Anisotropic Rabi model with a Stark term: lowest level of a sector

A doublet (σz = ±1, σ₊ = σ₋† = |↑⟩⟨↓|) couples to an untruncated oscillator a. In units of a's quantum,
H = a†a + 0.5σz − 0.5σz a†a + 0.4(aσ₊ + a†σ₋) + 0.8(a†σ₊ + aσ₋).
Enclose the lowest energy E among the states that H connects to |0,↓⟩ (no quanta).

Bounds are rounded outwards (lower ones down, upper ones up). Gaps, misses and percentage errors come from the printed numbers.

aσ₊ annihilates |0,↓⟩, and a†σ₊ and a†σ₋ alternately generate |0,↓⟩, |1,↑⟩, |2,↓⟩, |3,↑⟩, |4,↓⟩, …. In this chain d(n) = ⟨n|H|n⟩ and β(n) = ⟨n−1|H|n⟩², counting sites from 0.
|2j,↓⟩: d(2j) = 2j − 0.5 + 0.5(2j) = 3j − 0.5, β(2j) = 0.16(2j).
|2j+1,↑⟩: d(2j+1) = (2j+1) + 0.5 − 0.5(2j+1) = j + 1, β(2j+1) = 0.64(2j+1).
Thus d = −0.5, 1, 2.5, 2, 5.5, 3, 8.5, 4, … and β = 0, 0.64, 0.32, 1.92, 0.64, 3.2, 0.96, 4.48, ….

For any weight q > 0, a link can lower the energy by at most qψ(n)² + (β/q)ψ(n−1)², by a completed square. So H ≥ diag R, with R(n) = d(n) − q(n) − β(n+1)/q(n+1) and q(0) = 0. The weights q(2j) = 0.5(2j) and q(2j+1) = 0.5(2j+1) give
R(2j) = 3j − 0.5 − 0.5(2j) − 1.28 = 2j − 1.78,
R(2j+1) = j + 1 − 0.5(2j+1) − 0.32 = 0.18.
So R = −1.78, 0.18, 0.22, 0.18, 2.22, … and E ≥ R(0) = −1.78.

Now keep sites 0 to 4 exact. For the tail, q(2j) = 0.4(2j) and q(2j+1) = 0.4(2j+1) give
R(2j) = 3j − 0.5 − 0.4(2j) − 1.6 = 2.2j − 2.1,
R(2j+1) = j + 1 − 0.4(2j+1) − 0.4 = 0.2j + 0.2.
Beyond site 4, R(n) ≥ R(5) = 0.6 ≥ x = −0.868, so there the pivots of H − x, eliminated inwards by p(n) = d(n) − x − β(n+1)/p(n+1), are at least q(n). From q(5) = 2, rounding down:
p(4): 6.368 − 3.2/2 → 4.768
p(3): 2.868 − 0.64/4.768 → 2.733
p(2): 3.368 − 1.92/2.733 → 2.665
p(1): 1.868 − 0.32/2.665 → 1.747
p(0): 0.368 − 0.64/1.747 → 0.001
All are positive, so E ≥ −0.868. The state ψ = (20, −9, 2, −1) has Σψ² = 486 and Σdψ² = −200 + 81 + 10 + 2 = −107, and the links subtract 2(180√0.64 + 18√0.32 + 2√1.92) ≥ 313.9, so ⟨H⟩ ≤ (−107 − 313.9)/486 ≤ −0.866.

The coupling lowers the level by S = d(0) − E ≈ 0.366. Each row is a separate certificate, whose pivots keep more digits than the worked ones.
last site kept | lower (pivots) | upper (chain cut there) | gap/S | time
1 | −0.921 | −0.846 | 0.20 | 3 ms
2 | −0.878 | −0.862 | 0.044 | 3 ms
3 | −0.86709 | −0.86622 | 0.0024 | 3 ms
4 | −0.866480 | −0.866412 | 1.9e-4 | 3 ms
6 | −0.86644327 | −0.86644306 | 5.7e-7 | 3 ms
7 | −0.866443182 | −0.866443171 | 3.0e-8 | 3 ms

The bound −1.78 misses by 250% of S, of which 39% is ⟨R⟩ − R(0) and 61% the dropped squares. Uncertified, ⟨a†a⟩ ≈ 0.193 and ⟨σz⟩ ≈ −0.653.

Second-order perturbation theory about site 0 gives −0.5 − 0.64/1.5 ≈ −0.9267, which is too low by 16% of S. Fourth order adds (0.64/1.5²)(0.64/1.5 − 0.32/3) ≈ 0.0910, and the sum, −0.8357, is too high by 8.4% of S. Without the odd links (rotating-wave approximation) the lowest level is the unpaired |0,↓⟩, at −0.5, which is too high by 100% of S.

With the couplings scaled by λ, new round weights, and the miss and S taken from each row's upper bound:
λ | bound from the least R | E | its miss/S
0.25 | −0.5800 | [−0.5264, −0.5263] | 204%
0.5 | −0.820 | [−0.602, −0.601] | 217%
1.5 | −3.380 | [−1.246, −1.245] | 287%
2 | −5.62 | [−1.76, −1.75] | 310%
3 | −12.02 | [−3.48, −3.47] | 288%